A Delsarte–Yudin test of an extended cyclic code of length 9 and dimension 4 over GF(3) as a ground state of exp(−r²) on S¹⁷

N = 81 classical particles lie on the unit sphere in ℝ¹⁸, and r is the chord between two. The energy E sums exp(−r²) over all 3240 pairs, and E₀ is its minimum. The candidate is the sequences of length 8 over GF(3) that obey the linear recurrence with characteristic polynomial z⁴ + 2z³ + z² + z + 1, each followed by its sum, with each symbol replaced by a vertex of an equilateral triangle centred at 0 and the whole vector normalized.

Bounds are rounded outwards (lower ones down, upper ones up). Unlike other decimals, differences from a bound (also as percentages) use its printed value.

Words that differ in w places have the inner product 1 − (1/6)w. The code is linear, and listing it gives each word's partners as 36 at w = 5, 24 at w = 6, 18 at w = 8, 2 at w = 9.

With t = x·y = 1 − r²/2, a pair has f(t) = exp(2t − 2). The zonal polynomials of S¹⁷ are P₁ = t, P₂ = (18t² − 1)/17, P₃ = (20t³ − 3t)/17, P₄ = (440t⁴ − 120t² + 3)/323, … Decimals are calculated from unrounded values, and then rounded.
t | partners n | f | P₂ | P₃ | P₄
−1/2 | 2 | 0.04978707 | 7/34 | −1/17 | 1/646
−1/3 | 18 | 0.06948345 | 1/17 | 7/459 | −397/26163
0 | 24 | 0.1353353 | −1/17 | 0 | 3/323
1/6 | 36 | 0.1888756 | −1/34 | −11/459 | 1/52326
So E/N = ½ Σ n f = 5.69892. The candidate's structure factors S_k = 1 + Σ n P_k are S₁ = 0, S₂ = 0, S₃ = 5/17, S₄ = 308/323, so it's a 2-design. Any configuration's S_k are sums of squares, and for h = Σ c_k P_k,
2E/N = 81c₀ − h(1) + Σ n (f − h) + Σ_(k≥1) c_k S_k.
A bound needs h ≤ f and c₁, c₂, … ≥ 0.

Interpolating f at its own −1/2, −1/2, −1/3, −1/3, 0, 0, 1/6, 1/6 gives Newton coefficients 0.04978707, 0.09957414, 0.111625, 0.07864002, 0.04685656, 0.02096685, 0.007958497, 0.002501044, and h = 0.1511467 + 0.2989935 P₁ + 0.2798209 P₂ + 0.1665263 P₃ + 0.07120902 P₄ + 0.02323556 P₅ + 0.005785938 P₆ + 0.0009709583 P₇. It proves E₀/N ≥ 5.6225, and misses the candidate by (c₃S₃ + c₄S₄ + c₅S₅ + c₆S₆ + c₇S₇)/2 ≈ 0.076.

In an ideal 3-design, the 80 partners would have Σt = −1, Σt² = 7/2, Σt³ = −1. Gauss quadrature puts them at the roots of 124t² + 34t − 5, that is at −0.3802, 0.106, with weights 19.5, 60.5. Let h touch f nearby. The divided differences of f at −2/5, −2/5, 1/7, 1/7 are
order 0: 0.06081006, 0.06081006, 0.1800923, 0.1800923
order 1: 0.1216201, 0.2197305, 0.3601846
order 2: 0.1807296, 0.2587314
order 3: 0.1436875
Newton's products expand as
t + 2/5 = 2/5 + P₁
(t + 2/5)² = 97/450 + (4/5) P₁ + (17/18) P₂
(t + 2/5)²(t − 1/7) = 43/3150 + (137/700) P₁ + (391/630) P₂ + (17/20) P₃
So h = 0.1503768 + 0.2943255 P₁ + 0.2598665 P₂ + 0.1221344 P₃. The slack f − h = (t + 2/5)²(t − 1/7)² f⁽⁴⁾(ξ)/24 is nonnegative, like every derivative of f. Hence E₀/N ≥ (81c₀ − h(1))/2 ≈ (81 × 0.1503768 − 0.8267032)/2, and
5.6769 ≤ E₀/N ≤ 5.6990.

These bounds differ by 0.0221, which is 6.4% of the 0.347 saved over random positions. Of the slack, 1.2% comes from t = −1/2, 2.7% from t = −1/3, 13.3% from t = 0, 1.2% from t = 1/6 and 81.6% from S₃. The candidate is not a ground state: numerical descent reaches a verified E/N ≤ 5.6805, which is below the candidate's E/N by 0.0184, or 83% of the gap. So 5.6769 ≤ E₀/N ≤ 5.6805.

Lower degrees give 5.27 (degree 1, contacts at −0.013) and 5.55 (degree 2, contacts at −1, 0.032).